Two-electron density-matrix bounds for carbonyl sulfide (OCS), (16e, 12o)

The model geometry is linear, with these bond lengths in Å: C–O 1.16; C–S 1.56. H is the Coulomb Hamiltonian of 16 electrons in the 12 natural orbitals of a ¹A₁ CASSCF/def2-SVP solution, with 7 inner orbitals (5 a₁, 1 b₁, 1 b₂) kept full. This finite model is defined by its integrals in double precision, and its lower bounds say nothing about the continuum.

Orbitals (C2v labels; main atomic weights):
1 (a₁): mainly s (σ); S 3s 84%
2 (a₁): σ on O; O 2s 81%, O 2p 8%
3 (b₁), 4 (b₂): π(C–S); S 3p 67%, C 2p 30%
5 (a₁): σ(C–O, C–S); O 2p 46%, C 2s 33%
6 (a₁): σ(C–O, C–S); C 2p 35%, S 3p 34%
7 (b₁), 8 (b₂): mixed π; O 2p 74%, S 3p 13%
9 (b₁), 10 (b₂): π*(C–O, C–S); C 2p 56%, O 2p 22%
11 (a₁): σ*(C–O, C–S); C 2s 48%, S 3p 30%
12 (a₁): σ*(C–O, C–S); C 2p 41%, S 3p 17%, O 2p 12%, non-valence 11%

The determinant Φ with occupations |222222220000⟩ lies at −510.0554 hartree. E is H's lowest singlet eigenvalue, in millihartree (mEh) from there, and −E will be called the correlation energy. How closely does each positivity condition bound E, and what does it forbid?

Energy bounds are rounded outwards (lower ones down, upper ones up). The gaps and percentages that follow come from the printed numbers, and are rounded down where marked ≥.

⟨H⟩ is linear in the one- and two-electron density matrices (the moments), so its minimum under conditions that every state obeys is a lower bound, here certified in interval arithmetic. The minimizing moments are called the optimum. With annihilators a, occupations n = a†a and their total N, ⟨B†B⟩ ≥ 0 for any linear combination B of monomials aa (D), a†a† (Q) or a†a (G). For aaa (T1) or a†aa (T2), the three-electron terms cancel in ⟨B†B + BB†⟩ ≥ 0. The moments are spin-invariant, and obey the sum rules ⟨X(N − 16)⟩ = ⟨XS_z⟩ = 0 for X = 1 or a†a. So the 16 electrons form 36 singlet and 84 triplet pairs, and the 8 holes 10 and 18. The 1,599 distinct moments fill blocks of these sizes.
operators | A₁ | A₂ | B₁ | B₂
D, Q, spin 0 | 33 | 9 | 18 | 18
D, Q, spin 1 | 21 | 9 | 18 | 18
G, spin 0 | 54 | 18 | 36 | 36
G, spin 1 | 54 | 18 | 36 | 36
T1, spin 1/2 | 178 | 108 | 143 | 143
T1, spin 3/2 | 56 | 54 | 55 | 55
T2, spin 1/2 | 540 | 324 | 432 | 432
T2, spin 3/2 | 234 | 162 | 198 | 198

H couples Φ by V = 231 mEh to a function with occupations |222222111100⟩ that lies Δ = 1318 above it, so those two alone reach about Δ/2 − √(V² + Δ²/4) = −39. Full CI (18,153 ¹A₁ functions) gives a state Ψ with the leading weights |222222220000⟩ 0.914, |222222111100⟩ 0.016, |222222022000⟩ 0.0086, |222222200200⟩ 0.0086, |221122221100⟩ 0.0045, |222221121010⟩ 0.0025 and occupations 1.998, 1.998, 1.980, 1.980, 1.980, 1.974, 1.954, 1.954, 0.066, 0.066, 0.031, 0.018. Ψ proves E ≤ −168.357 and is numerically exact, so a lower bound's gap to that is its own slack. Among cheaper upper bounds, CISD (173 functions) gives −151.2, CISDT (1,093 functions) gives −159.0 and CISDTQ (4,305 functions) gives −167.42.

In the ladder, Pauli caps each spin orbital at one electron. An eigenvalue is the least value of a condition's mean square over B with coefficients of norm 1, and the last column has those below −10⁻⁵ of the next two conditions, at each optimum.
conditions | E ≥ | gap | gap over −E | seconds | eigenvalues
D | −28779 | 28610.643 | 16994% | 2.5 | Q −6.9, G −55
D+Pauli | −21759 | 21590.643 | 12824% | 2.7 | Q −1.0, G −14
DQ | −1184 | 1015.643 | 603% | 2.5 | G −1.7, T1 −0.39
DG | −232.2 | 63.843 | 38% | 3.2 | Q −0.083, T1 −0.074
DQG | −190.1 | 21.743 | 13% | 4.1 | T1 −0.0053, T2 −0.0087
DQG+T1 | −184.56 | 16.203 | 9.6% | 6.9 | T2 −0.0077
DQG+T2 | −169.536 | 1.179 | 0.70% | 81 | –
DQG+T1+T2 | −169.536 | 1.179 | 0.70% | 92 | –

D alone lets orbital 1 [mainly s (σ)] hold 7.80 electrons, and Pauli closes 25% of the D gap.

The D+Pauli optimum violates Q, for example on orbital 2 [σ on O]. For B = a†₂↑a†₂↓, B†B = (1−n₂↑)(1−n₂↓) = 1 − n₂↑ − n₂↓ + n₂↑n₂↓ has the mean 0.001 in Ψ, but −0.986 in that optimum. In all, Q closes 95% of the D+Pauli gap. Imposing this inequality alone gives E ≥ −21237, or 2.5% of the gain from Q.

The DQ optimum violates G, for example on orbitals 3, 4 [π(C–S)] and 9, 10 [π*(C–O, C–S)]. Take B₁ = a†₄↓a₁₀↓ and B₂ = a†₃↑a₉↑.
rounded mean of | Ψ | DQ
B₁†B₁ = (1−n₄↓)n₁₀↓ = n₁₀↓ − n₄↓n₁₀↓ | 0.009 | 0.030
B₂†B₂ = (1−n₃↑)n₉↑ = n₉↑ − n₃↑n₉↑ | 0.009 | 0.030
B₁†B₂ = a†₁₀↓a₄↓a†₃↑a₉↑ = −a†₃↑a†₁₀↓a₉↑a₄↓ | 0.006 | −0.225
In the last column the cross term's size exceeds the Cauchy–Schwarz limit √(0.030×0.030) = 0.030. For B = B₁ + B₂, ⟨B†B⟩ = 0.030 + 0.030 − 2×0.225 = −0.390, against 0.030 in Ψ. In all, G closes 98% of the DQ gap. Imposing this 2×2 block alone gives E ≥ −1182, or 0.2% of the gain from G. All of G on these 4 orbitals gives E ≥ −1167, or 1.7% of that gain.

The DG optimum violates Q, for example on orbitals 7, 8 [mixed π]. Take B₁ = a†₇↑a†₇↓ and B₂ = a†₈↑a†₈↓.
rounded mean of | Ψ | DG
B₁†B₁ = (1−n₇↑)(1−n₇↓) = 1 − n₇↑ − n₇↓ + n₇↑n₇↓ | 0.010 | 0.003
B₂†B₂ = (1−n₈↑)(1−n₈↓) = 1 − n₈↑ − n₈↓ + n₈↑n₈↓ | 0.010 | 0.003
B₁†B₂ = a₇↓a₇↑a†₈↑a†₈↓ = a†₈↑a†₈↓a₇↓a₇↑ | 0.002 | −0.017
In the last column the cross term's size exceeds the Cauchy–Schwarz limit √(0.003×0.003) = 0.003. For B = B₁ + B₂, ⟨B†B⟩ = 0.003 + 0.003 − 2×0.017 = −0.028, against 0.024 in Ψ. In all, Q closes 66% of the DG gap. Imposing this 2×2 block alone gains next to nothing. All of Q on these 2 orbitals gives E ≥ −231.9, or 0.7% of the gain from Q.

The DQG optimum violates T1, for example on orbitals 6 [σ(C–O, C–S)] and 11, 12 [σ*(C–O, C–S)]. For B = a₁₂↑a₁₁↑a₆↑ (braces are anticommutators), {B†, B} = n₆↑n₁₁↑n₁₂↑ + (1−n₆↑)(1−n₁₁↑)(1−n₁₂↑) = 1 − n₆↑ − n₁₁↑ − n₁₂↑ + n₆↑n₁₁↑ + n₆↑n₁₂↑ + n₁₁↑n₁₂↑ has the mean 0.0004 in Ψ, but −0.0014 in that optimum. In all, T1 closes 25% of the DQG gap. Imposing this inequality alone gives E ≥ −189.9, or 3.6% of the gain from T1. All of T1 on these 3 orbitals gives E ≥ −189.9, or 3.6% of that gain.

The DQG optimum violates T2, for example on orbitals 6 [σ(C–O, C–S)] and 11, 12 [σ*(C–O, C–S)]. Take B₁ = a†₆↓a₁₂↑a₁₁↑ and B₂ = a†₁₁↓a₁₂↑a₆↑.
rounded mean of | Ψ | DQG
{B₁†, B₁} = (1−n₆↓)n₁₁↑n₁₂↑ + n₆↓(1−n₁₁↑)(1−n₁₂↑) = n₆↓ − n₆↓n₁₁↑ − n₆↓n₁₂↑ + n₁₁↑n₁₂↑ | 0.9671 | 0.9698
{B₂†, B₂} = n₆↑(1−n₁₁↓)n₁₂↑ + (1−n₆↑)n₁₁↓(1−n₁₂↑) | 0.0038 | 0.0009
{B₁†, B₂} = −[n₁₂↑ + (1−n₁₂↑)]a†₁₁↑a†₁₁↓a₆↓a₆↑ = −a†₁₁↑a†₁₁↓a₆↓a₆↑ | 0.0358 | 0.0477
In the last column the cross term's size exceeds the Cauchy–Schwarz limit √(0.9698×0.0009) = 0.0295. For B = B₁ − 14B₂, ⟨B†B + BB†⟩ = 0.9698 + 196×0.0009 − 28×0.0477 = −0.1894, against 0.7095 in Ψ. In all, T2 closes 95% of the DQG gap. Imposing this 2×2 block alone gains next to nothing. All of T2 on these 3 orbitals gives E ≥ −189.9, or 1.0% of the gain from T2.

The DQG+T1 optimum violates T2, for example on orbitals 2 [σ on O] and 9 [π*(C–O, C–S)]. For B = a†₂↓a₉↑a₂↑, {B†, B} = n₂↑(1−n₂↓)n₉↑ + (1−n₂↑)n₂↓(1−n₉↑) = n₂↓ − n₂↑n₂↓ + n₂↑n₉↑ − n₂↓n₉↑ has the mean 0.00030 in Ψ, but −0.00014 in that optimum. In all, T2 closes 93% of the DQG+T1 gap. Imposing this inequality alone gives E ≥ −184.54, or 0.1% of the gain from T2. All of T2 on these 2 orbitals gives E ≥ −184.54, or 0.1% of that gain.

The optima's moments, here and above, are uncertified. In this selection, n with no arrow counts both spins, and S is an orbital's spin.
rounded mean of | Ψ | DQG+T1+T2 | DQG+T1 | DQG | DQ
n₁ | 1.998 | 1.998 | 1.996 | 1.997 | 1.970
n₂ | 1.998 | 1.998 | 1.996 | 1.997 | 1.741
n₃, n₄ | 1.980 | 1.980 | 1.974 | 1.974 | 1.509
n₅ | 1.980 | 1.980 | 1.977 | 1.974 | 1.663
n₆ | 1.974 | 1.973 | 1.973 | 1.971 | 1.558
n₇, n₈ | 1.954 | 1.953 | 1.948 | 1.946 | 1.631
n₉, n₁₀ | 0.066 | 0.068 | 0.077 | 0.080 | 0.814
n₁₁ | 0.031 | 0.032 | 0.039 | 0.041 | 0.813
n₁₂ | 0.018 | 0.018 | 0.021 | 0.022 | 0.346
a†₉↑a†₉↓a₇↓a₇↑ | −0.093 | −0.094 | −0.104 | −0.106 | −0.244
a†₉↑a†₉↓a₃↓a₃↑ | −0.049 | −0.049 | −0.059 | −0.060 | −0.106
a†₁₁↑a†₁₁↓a₆↓a₆↑ | −0.036 | −0.036 | −0.040 | −0.048 | −0.115
S₇·S₉ | −0.017 | −0.016 | −0.016 | −0.016 | −0.009
S₃·S₉ | −0.008 | −0.008 | −0.007 | −0.008 | 0.134

So −169.536 ≤ E ≤ −168.357. CISD provably holds at least 151.2/190.1 ≥ 79.5% of the correlation energy by DQG, and 151.2/169.536 ≥ 89.1% by DQG+T1+T2.